The saturation field of the Kondo–Hubbard model on the comb

Spin-½ electrons move on an infinite one-dimensional lattice with sites A and B in each cell. Each site i also has a localized spin ½, labelled i′. Each cell's bonds, with the far end's cell offset in brackets, are of two types:
  α (backbone): A–A(1), with t = 1
  β (teeth): A–B, with t = 0.5
Coordination numbers are 3 for A, and 1 for B.

  H = −Σ_bonds t T_ij + Σ_sites [(U/2) q_i² + J_K S_i·S_i′],

with T_ij = Σ_σ (c†_iσ c_jσ + h.c.), q_i = n_i − 1 and S_i the spin at i. Here U = 6 and J_K = 4. There is n = 1 electron per site. A field adds −ω times the total Sᶻ. What is the least ω = ω_c at which the state with all spins up is a ground state?

Bounds are rounded outwards (lower ones down, upper ones up), and Lanczos's values of Δ up. Percentages come from the printed bounds.

A lower bound on ω_c. The polarized state cannot hop, and is an eigenstate of H with energy 1 per site. If one flipped spin changes H by Δ, a dilute gas of them wins for ω < −Δ. Apply S⁻_A − S⁻_A′, summed over the cells R with phase exp(ikR) at k = π. Lanczos's recursion from this state has the diagonal elements −4, 4, 1308/619, ≈4.0013, ≈3.5187 and squared couplings 4.25, 619/68, ≈6.4033, ≈3.9880. Numbers marked ≈ are rounded from exact fractions, which the later steps use. Two vectors give Δ = −√(16 + 4.25) ≤ −4.5000, and further ones −4.5878, −4.6006 and −4.6015.
A larger basis has every configuration, up to translation, that H reaches in a few steps from a flip within one site. With 94 of them, the lowest Δ is about −4.065 at k = 0, −4.087 at π/6, −4.172 at π/3, −4.308 at π/2, −4.452 at 2π/3, −4.562 at 5π/6 and −4.603 at π. At k = π the proved bounds are:
steps | configurations | ω_c is at least
1 | 8 | 4.5594
2 | 14 | 4.5998
3 | 22 | 4.6026
4 | 30 | 4.6027
6 | 46 | 4.6028
Going on to 94 configurations adds nothing at this precision.
The flip can also fall apart. A hole at k = π changes H by at most −0.1180, and a distant down electron at k = 0 by at most −0.1180, so ω_c ≥ 0.236, which is no better.

An upper bound. Spread the terms of one cell of H − ωSᶻ over equivalent places in a cluster operator h, or in several (I, II, …). The whole is then a positive sum of symmetric copies of these, so if all spins up is lowest in each, it is an exact ground state. The table has the least ω for which this was proved, with each type of term's total shared equally and with the shares optimized. In equal sharing, each of several clusters counts once for every symmetric copy that it has per cell. Sites are named by position, so B1 is site B of cell 1.
row | sites | bonds | equal weights | optimized | excess over 4.6028 | seconds
(a) | A0 A1; A0 B0 | 1α; 1β | 6.381 | 5.153 | 12% | 0.2
(b) | A0 B0 A1 | 1α 1β | 5.135 | 5.125 | 11% | 0.1
(c) | A0 A1 B1 A2 | 2α 1β | 5.090 | 4.742 | 3.0% | 0.6

Row (a), with sites numbered from 1 as listed, has bonds α 12 in I and β 12 in II. At ω = 5.16, take
  h on I = −T_12 + 2.6(S_1·S_1′ + S_2·S_2′)/2 + 3.225(q_1² + q_2²)/2 − 3.899(Sᶻ_1 + Sᶻ_2)/2 − 3.355(Sᶻ_1′ + Sᶻ_2′)/2.
  h on II = −0.5 T_12 + 1.4 S_1·S_1′ + 4 S_2·S_2′ − 0.225 q_1² + 3 q_2² − 1.261 Sᶻ_1 − 1.805 Sᶻ_1′ − 5.16 Sᶻ_2 − 5.16 Sᶻ_2′.
All spins up has −2.977 and −5.343. With Sᶻ lower by ½, 1, 3/2, … the lowest levels exceed that by about 1.26, 0.003, 2.01, 0.78, 3.61, 3.46, 6.57, 7.25 on I; 0.0009, 0.002, 1.17, 1.21, 2.98, 4.19, 11.90, 13.39 on II. So ω_c ≤ 5.16. The table's 5.153 has a separate certificate, not shown, with less rounded coefficients.

Row (b) has bonds α 13, β 12. At ω = 5.13, take
  h = −T_13 − 0.5 T_12 + 2.089 S_1·S_1′ + 1.911 S_3·S_3′ + 4 S_2·S_2′ + 3.517 q_1² − 0.517 q_3² + 3 q_2² − 2.671 Sᶻ_1 − 2.459 Sᶻ_3 − 2.679 Sᶻ_1′ − 2.451 Sᶻ_3′ − 5.13 Sᶻ_2 − 5.13 Sᶻ_2′.
All spins up has −8.26. The levels exceed that by about 0.0008, 0.003, 0.61, 0.91, 1.75, 2.05, 4.20, 6.21, 8.90, 11.36, 18.05, 20.52. So ω_c ≤ 5.13. The table's 5.125 has a separate certificate.

Row (c) has bonds α 12 24, β 23. At ω = 4.75, take
  h = −(T_12 + T_24)/2 − 0.5 T_23 + 2.634(S_1·S_1′ + S_4·S_4′)/2 + 1.366 S_2·S_2′ + 4 S_3·S_3′ + 0.197(q_1² + q_4²)/2 + 2.803 q_2² + 3 q_3² − 2.888(Sᶻ_1 + Sᶻ_4)/2 − 1.862 Sᶻ_2 − 3.127(Sᶻ_1′ + Sᶻ_4′)/2 − 1.623 Sᶻ_2′ − 4.75 Sᶻ_3 − 4.75 Sᶻ_3′.
All spins up has −7.5. The levels exceed that by about 0.32, 0.003, 0.39, 0.16, 0.88, 0.59, 1.64, 1.35, 3.19, 4.10, 5.90, 6.89, 9.08, 10.22, 17.84, 19.00. So ω_c ≤ 4.75. The table's 4.742 has a separate certificate.

Row (c) is best, and equal weights reach only 5.09. Result: 4.6028 ≤ ω_c ≤ 4.742. So no larger complex can lie more than 0.1392 per flip below the best of the trial states. The upper bound comes from the separate certificate for row (c).